12 repelling beads joined by 15 springs into two beads bridged by strands of 1, 2, 4, 4 and 4 springs

Classical beads a to l move in a plane. Each of the springs ab, af, bc, cd, ce, ci, cl, de, df, dg, dj, gh, hi, jk, kl has the energy r²/2, and each of the 66 pairs of beads adds 1/r, r being their distance. Springs can cross. Enclose the lowest energy E₀.

Bounds are rounded outwards (lower ones down, upper ones up), the best c down, and energies in other dimensions up. Unless stated otherwise, gaps come from the printed bounds.

For any w > 0, 1/r ≥ m(w) − wr²/2 with m = (3/2)w^(1/3), and equality at w = 1/r³. Giving each pair a weight w leaves Σ m(w) plus a quadratic form in the positions, with the matrix Ω = L − L(w), where L is the springs' graph Laplacian and L(w) that of the weights. So Ω ⪰ 0 proves E₀ ≥ Σ m(w).

Equal weights. The degrees are 2, 2, 5, 5, 2, 2, 2, 2, 2, 2, 2, 2, and det(λ − L) = λ(λ − 2)²(λ − 3)(λ² − 4λ + 2)²(λ² − 7λ + 8)(λ² − 8λ + 9). Its lowest nonzero root, 0.5858, must cover the eigenvalue 12w of L(w), so w = 0.04881 (rounded down) and E₀ ≥ 36.18.

Paths. There are 15, 27, 21, 3 pairs at graph distances D = 1, 2, 3, 4. Try w = c/D³. By Cauchy–Schwarz a pair's r² is at most D times the sum of r² along a shortest path, so it loads each spring there by c/D², shared equally among such paths. The loads, divided by c, are
cd: 1 + 6/4 + 6/9 = 3.1667
bc ci cl df dg dj: 1 + 5/4 + (13/2)/9 + 1/16 = 3.0347
ce de: 1 + 3/4 + (3/2)/9 = 1.9167
ab af gh hi jk kl: 1 + 2/4 + (5/2)/9 + 1/16 = 1.8403
Loads up to 1 keep Ω ⪰ 0, so c ≈ 0.3158. The unrounded c gives m ≈ 1.0215, 0.5107, 0.3405, 0.2554 and E₀ ≥ 37.02. Testing Ω directly allows c = 0.4534, for 41.77.

Free weights. E is convex in the Gram matrix of the beads, so its minimum in 11 dimensions is easy to find, and its unrounded distances give the best w, here rounded down.
pairs | D | r | w | m | r in 2D
ab af gh hi jk kl | 1 | 1.253 | 0.508 | 1.1969 | 1.13–1.28
bc ci cl df dg dj | 1 | 1.596 | 0.245 | 0.9386 | 1.53–1.97
cd | 1 | 1.366 | 0.391 | 1.0969 | 1.20
ce de | 1 | 1.218 | 0.552 | 1.2305 | 0.93
ac ad ch ck dh dk | 2 | 2.497 | 0.0642 | 0.6006 | 2.20–3.09
bd cf cg cj di dl | 2 | 2.263 | 0.0863 | 0.6629 | 1.46–2.67
be ef eg ei ej el | 2 | 2.217 | 0.0917 | 0.6764 | 1.39–2.40
bf gi jl | 2 | 1.883 | 0.149 | 0.7952 | 1.54–1.92
bi bl fg fj gj il | 2 | 2.690 | 0.0513 | 0.5574 | 2.55–3.60
ae eh ek | 3 | 2.754 | 0.0478 | 0.5444 | 1.86–3.13
ag ai aj al bh bk fh fk gk hj hl ik | 3 | 3.550 | 0.0223 | 0.4222 | 2.69–4.52
bg bj fi fl gl ij | 3 | 3.283 | 0.0282 | 0.4566 | 1.44–4.01
ah ak hk | 4 | 4.103 | 0.0144 | 0.3649 | 3.91–4.73
Ω has the diagonal 0.69, 0.716, 2.871, 2.871, 0.202, 0.716, 0.716, 0.69, 0.716, 0.716, 0.69, 0.716, and exact elimination finds only the positive pivots 0.690, 0.365, 1.49, 2.73, 0.02, 0.009, 0.338, 0.146, 0.007, 0.01, 0.01. So E₀ ≥ 44.27. Weights of 14 digits (0.01 s) give 44.30, and with the best of 150 descents in 2D,
44.30 ≤ E₀ ≤ 46.27.

Relative to the upper bound, the gap is 22% with equal weights, 20% with paths, 9.7% with the best c and 4.3% with free weights. The relaxed optimum spans 4 dimensions (numerically), with Σx² = 15.7, 15.7, 6.25, 1.65 along its principal axes. The trial has Σx² = 24.0, 19.3. Of the gap, from unrounded values, 14.3% is the quadratic form Ω, and the tangents lose 85.7%, led by the rows of bg (15.5%), be (13.8%) and bd (13.6%). The best energies found in 1D (63.28) and in 3D (44.57) obey the same bound.